CH₃ torsion in methyl dithioformate: the A–E splitting

The CH₃ group of methyl dithioformate (SMILES CSC=S), with the dihedral S–C–S–C near 180°, turns about its C–S bond. In cm⁻¹, on 2π-periodic functions,

H = −5.67 d²/dφ² + V, V = 268(1 − cos 3φ)/2 + 4(1 − cos 6φ)/2.

V was fitted to MP2/def2-TZVP energies along a relaxed scan, and F = 5.67 comes from the reduced moment of inertia; the rounded numbers define H.

H mixes the waves exp(imφ) only within a class of m modulo 3. Let E_A and E_E be the lowest levels for m ≡ 0 and m ≡ 1, and bound δ = E_E − E_A. All claims are about this model, not about experiment.

Bounds, including derived ones, are rounded outwards (lower ones down, upper ones up). Widths, ratios and the difference of two Ritz values come from the printed numbers.

With c = cos 3φ, V = 138 − 134c − 4c² ≥ 0. The positive function exp(bc) has local energy Hψ/ψ = V + 51.03(bc − b²(1 − c²)). At b = 1.04 that is 82.80595 − 80.9288c + 51.19405c², least at c = 0.790, so by Barta's inequality both levels are at least 50.82.

In plane waves the diagonal is 5.67m² + 136, and m is coupled to m ± 3 by −67 and to m ± 6 by −1. For E_E keep the 3 waves m = −2, 1, 4, whose diagonal entries are 158.68, 141.67, 226.72. The lowest eigenvector of this block is about (0.554, 0.768, 0.322), and gives E_E ≤ 65.3.

Since V ≥ 0 and E_E ≤ 65.3, on the omitted waves H − E_E is at least the diagonal matrix 5.67m² − 65.3, which is 76.45 at m = −5, 212.53 at m = 7, 297.58 at m = −8 and 501.7 at m = 10, and larger beyond. Eliminating them (a Schur complement) therefore takes at most Σₘ H_am H_mb/(5.67m² − 65.3) from the block, as a matrix in a and b. The corners lose 67²/76.45 + 1²/297.58 = 58.721 at m = −2 and 67²/212.53 + 1²/501.7 = 21.124 at m = 4; the off-diagonal entries beside them lose 0.876 and 0.315, and the diagonal loses 0.0178 at m = 1. With 38.5 subtracted from its diagonal, the lowered block has the positive pivots 61.46, 28.19, 1.0. So E_E ≥ 38.5.

Keeping more waves of least |m| in each class gives:

waves | E_A | E_E | δ | width/final δ | time
1 | ≤ 136.0 | ≤ 141.7 | no bound | – | 2 ms
3 | [49.2, 63.1] | [38.5, 65.3] | [−25, 17] | 550 | 8 ms
5 | [56.17, 56.49] | [56.14, 56.77] | [−0.35, 0.60] | 12 | 20 ms
7 | [56.2543, 56.2576] | [56.3299, 56.3384] | [0.072, 0.085] | 0.17 | 30 ms
9 | [56.254838, 56.254854] | [56.331409, 56.331462] | [0.076555, 0.076624] | 0.00090 | 50 ms
11 | [56.25483972, 56.25483977] | [56.33141524, 56.33141541] | [0.07657547, 0.07657569] | 2.9×10⁻⁶ | 70 ms

With 1 wave the omitted floor, 51.03 at |m| = 3, is not above the rounded upper bound 136, so E_A has no Schur bound. Barta's bound misses E_A by 5.4, or 71 times δ, and the Schur bound overtakes it with 5 waves. The two levels' brackets separate with 7 waves. The difference of two Ritz values is no bound: with 5 waves it is 0.28. For methyl dithioformate the splitting is 2.2956 to 2.2957 GHz, 0.0135 of the free rotor's value 5.67 cm⁻¹.

Changing one thing at a time:

change | waves | E_A | δ | lower end/0.07657547
CD₃ (F = 3.05) | 13 | [42.082, 42.083] | [0.002353, 0.002354] | 0.0307
CT₃ (F = 2.17) | 15 | [35.776, 35.777] | [0.0002109, 0.0002110] | 0.00275
cos 6φ term dropped | 11 | [55.017, 55.018] | [0.0793688, 0.0793690] | 1.04
coefficient 268 lowered to 230 | 11 | [51.952, 51.953] | [0.1326, 0.1327] | 1.73
coefficient 268 raised to 310 | 11 | [60.652, 60.653] | [0.04313, 0.04314] | 0.563

Without the term in cos 6φ H is Mathieu's operator with q = 268/51.03 ≈ 5.25181. The deep-well formula 306.18·√(2/π)·q^(3/4)·exp(−4√q) gives 0.08853, which is 1.12 times the certified 0.0793688.

Gaps and ratios use the printed bounds unless stated. Intermediate decimals and uncertified values are each rounded from full precision. The final splitting is the row with 11 waves.